Classical Heisenberg spins on the sawtooth chain, with J₁, J₂, J₂′ and J₄′

The infinite sawtooth chain has sites (0,0) of type A and (1,1) of type B, repeated with period (2,0), with metric R² = x² + y². Each site has a classical unit vector S in three dimensions, and H = Σ J Sᵢ·Sⱼ, counting each pair once, with couplings labelled by symmetry class.

class | R² | example | pairs per site
1 | 2 | (0,0) to (1,1), A–B | 1
2 | 4 | (0,0) to (2,0), A–A | 1/2
2′ | 4 | (−1,1) to (1,1), B–B | 1/2
4′ | 16 | (−3,1) to (1,1), B–B | 1/2

Bound the ground-state energy per site, E₀, for (J₁, J₂, J₂′, J₄′) = (3, −2, 1, 1), (10, 6, 9, −5), (−5, 3, 1, −1) and (10, 4, 6, −1).

Decimal bounds are rounded outwards (lower ones down, upper ones up). Gaps come from the printed bounds.

The Luttinger–Tisza method relaxes |S| = 1 on every site to ⟨|S|²⟩ = 1 on average. The energy is then a quadratic form in Fourier modes, so E₀ ≥ min λ(k), where λ is the lowest eigenvalue of Λ = ½ Σ J e^(ik·r), summed over the separations r from one sublattice to another. Here k·r = ux, and the sublattices are those of (0,0) and (1,1). The nonzero upper entries are
Λ₁₁ = J₂ cos 2u
Λ₁₂ = J₁ cos u
Λ₂₂ = J₂′ cos 2u + J₄′ cos 4u

Symmetric points of the zone, with some exact eigenvalues, are:
k₁ = 0°
k₂ = 90°: −J₂, J₄′ − J₂′

For (3, −2, 1, 1), in terms of each class's mean C = ⟨Sᵢ·Sⱼ⟩, the energy per site is E = 3C₁ − C₂ + (1/2)C₂′ + (1/2)C₄′ ≥ −5. A squared sum of the spins a, b, c, … of a cluster is never negative, and averaging it over the cluster's symmetry images constrains these means. Brackets give the classes of its pairs. Elaborate squares can do better than simple ones, but are listed only where they match the best bound from λ.
On the right triangle a (0,0), b (−1,1), c (1,1) [ab, ac in class 1; bc in 2′], ⟨|2a + b + c|²⟩ = 6 + 8C₁ + 2C₂′, so L₁ = 3 + 4C₁ + C₂′ ≥ 0.
On the straight row a (−1,1), b (1,1), c (3,1) [ab, bc in 2′; ac in 4′], L₂ = ⟨|a − b + c|²⟩ = 3 − 4C₂′ + 2C₄′ ≥ 0. So E + 61/16 = (3/4)L₁ + (1/16)L₂ + (1 − C₂) + (3/8)(1 + C₄′) ≥ 0.
In floating point, λ = −3.6056, 0 at the symmetric points. The least found is −3.6056, at k₁. A grid of N steps along each reciprocal period misses at most B(2π/N)²/8, where B sums bounds on Λ's second derivatives in those phases. With B = 23/4, the grids N = 8, 64, 8192 (refined only where needed, in interval arithmetic) each have the least λ = −3.60555, and so prove E₀ ≥ −4.05, −3.6125, −3.6056, in 0.1 s. The eigenvector at 0° would need |S|² = (1.55, 0.45) on the sublattices.
Lyons and Kaplan fix ⟨|S|²⟩ on each type of site, so a shift of Λ’s diagonal that sums to zero costs unit spins nothing. Adding 1 on A and −1 on B lifts the least λ to −3.1623, at k₁. With B = 23/4, the grid N = 8192 has the least λ = −3.16228, and so proves E₀ ≥ −3.1623.
Coplanar spins at azimuth k·r + φ on the site at r (one φ for each sublattice), with k = −24.3°, φ = (0°, 180°), all at polar angle 90° (as whenever none is given), have C = (−0.9114, 0.6613, 0.6613, −0.1253) and E ≤ −3.1275. Noncoplanar spins with k = 36.6°, φ = (0°, 180°) and polar angles (32.2°, 127.6°) have C = (−0.85524, 0.79812, 0.55371, −0.15057) and E ≤ −3.1622. So −3.1623 ≤ E₀ ≤ −3.1622. Relative to the size of the upper bound, the gaps were 58% (bonds), 21% (squares), 14% (Luttinger–Tisza) and 0.0032% (Lyons–Kaplan, all from the grid and rounding).

For (10, 6, 9, −5), E = 10C₁ + 3C₂ + (9/2)C₂′ − (5/2)C₄′ ≥ −20.
On the sites of L₁, L₃ = ⟨|a + b + c|²⟩ = 3 + 4C₁ + 2C₂′ ≥ 0.
On (0,0), (2,0), (1,1) [ac, bc in 1; ab in 2], L₄ = ⟨|a + b + c|²⟩ = 3 + 4C₁ + 2C₂ ≥ 0. So E + 25/2 = (9/4)L₃ + (1/4)L₄ + (5/2)(1 + C₂) + (5/2)(1 − C₄′) ≥ 0.
Here λ = −5.0499, −14 at the symmetric points. The least found is −14, at k₂. That is weaker than the bound so far. The eigenvector at 90° would need |S|² = (0, 2) on the sublattices.
Adding −88/25 on A and 88/25 on B lifts the least λ to −10.7230, at k = 81.6°. With B = 63/2, the grid N = 8192 has the least λ = −10.7230, and so proves E₀ ≥ −10.7231.
Coplanar spins with k = 81.6°, φ = (0°, 180°) have C = (−0.1461, −0.9573, −0.9573, 0.8329) and E ≤ −10.7230. So −10.7231 ≤ E₀ ≤ −10.7230. The gaps were 87% (bonds), 17% (squares) and 0.00093% (Lyons–Kaplan, all from the grid and rounding).

For (−5, 3, 1, −1), E = −5C₁ + (3/2)C₂ + (1/2)C₂′ − (1/2)C₄′ ≥ −15/2.
On the sites of L₄, ⟨|a + b − 2c|²⟩ = 6 − 8C₁ + 2C₂, so L₅ = 3 − 4C₁ + C₂ ≥ 0.
On the sites of L₄, L₆ = ⟨|a + b − c|²⟩ = 3 − 4C₁ + 2C₂ ≥ 0.
On the sites of L₁, L₇ = ⟨|b + c − a|²⟩ = 3 − 4C₁ + 2C₂′ ≥ 0. So E + 17/4 = (1/2)L₅ + (1/2)L₆ + (1/4)L₇ + (1/2)(1 − C₄′) ≥ 0.
Here λ = −3.7202, −3 at the symmetric points. The least found is −3.7202, at k₁. With B = 25/4, the grids N = 8, 64, 8192 each have the least λ = −3.72015, and so prove E₀ ≥ −4.21, −3.7277, −3.7202. The eigenvector at 0° would need |S|² = (0.71, 1.29) on the sublattices.
Adding −7/19 on A and 7/19 on B lifts the least λ to −3.6264, at k₁. With B = 25/4, the grid N = 8192 has the least λ = −3.6264, and so proves E₀ ≥ −3.6265.
Collinear spins with k = 0°, φ = (0°, 0°) have C = (1, 1, 1, 1) and E = −7/2. Noncoplanar spins with k = 71.2°, φ = (0°, 0°) and polar angles (41.9°, 21.4°) have C = (0.771524, 0.200638, 0.761383, 0.900874) and E ≤ −3.6264. So −3.6265 ≤ E₀ ≤ −3.6264. The gaps were 107% (bonds), 17% (squares), 2.6% (Luttinger–Tisza) and 0.0028% (Lyons–Kaplan, all from the grid and rounding).

For (10, 4, 6, −1), E = 10C₁ + 2C₂ + 3C₂′ − (1/2)C₄′ ≥ −31/2. Better, E + 8 = (3/2)L₃ + L₄ + (1/2)(1 − C₄′) ≥ 0.
Here λ = −5.5125, −7 at the symmetric points. The least found is −7.4422, at k = 70.3°. With B = 25/2, the grids N = 8, 64, 8192 have the least λ = −7.4271, −7.44216, −7.44216, and so prove E₀ ≥ −8.40, −7.458, −7.4422. The eigenvector there would need |S|² = (0.75, 1.25) on the sublattices.
Adding −67/100 on A and 67/100 on B lifts the least λ to −7.3632, at k = 67°. With B = 25/2, the grid N = 8192 has the least λ = −7.36316, and so proves E₀ ≥ −7.3632.
Coplanar spins with k = 67°, φ = (0°, 180°) have C = (−0.39073, −0.69466, −0.69466, −0.03490) and E ≤ −7.3631. So −7.3632 ≤ E₀ ≤ −7.3631. The gaps were 111% (bonds), 8.6% (squares), 1.1% (Luttinger–Tisza) and 0.0014% (Lyons–Kaplan, all from the grid and rounding).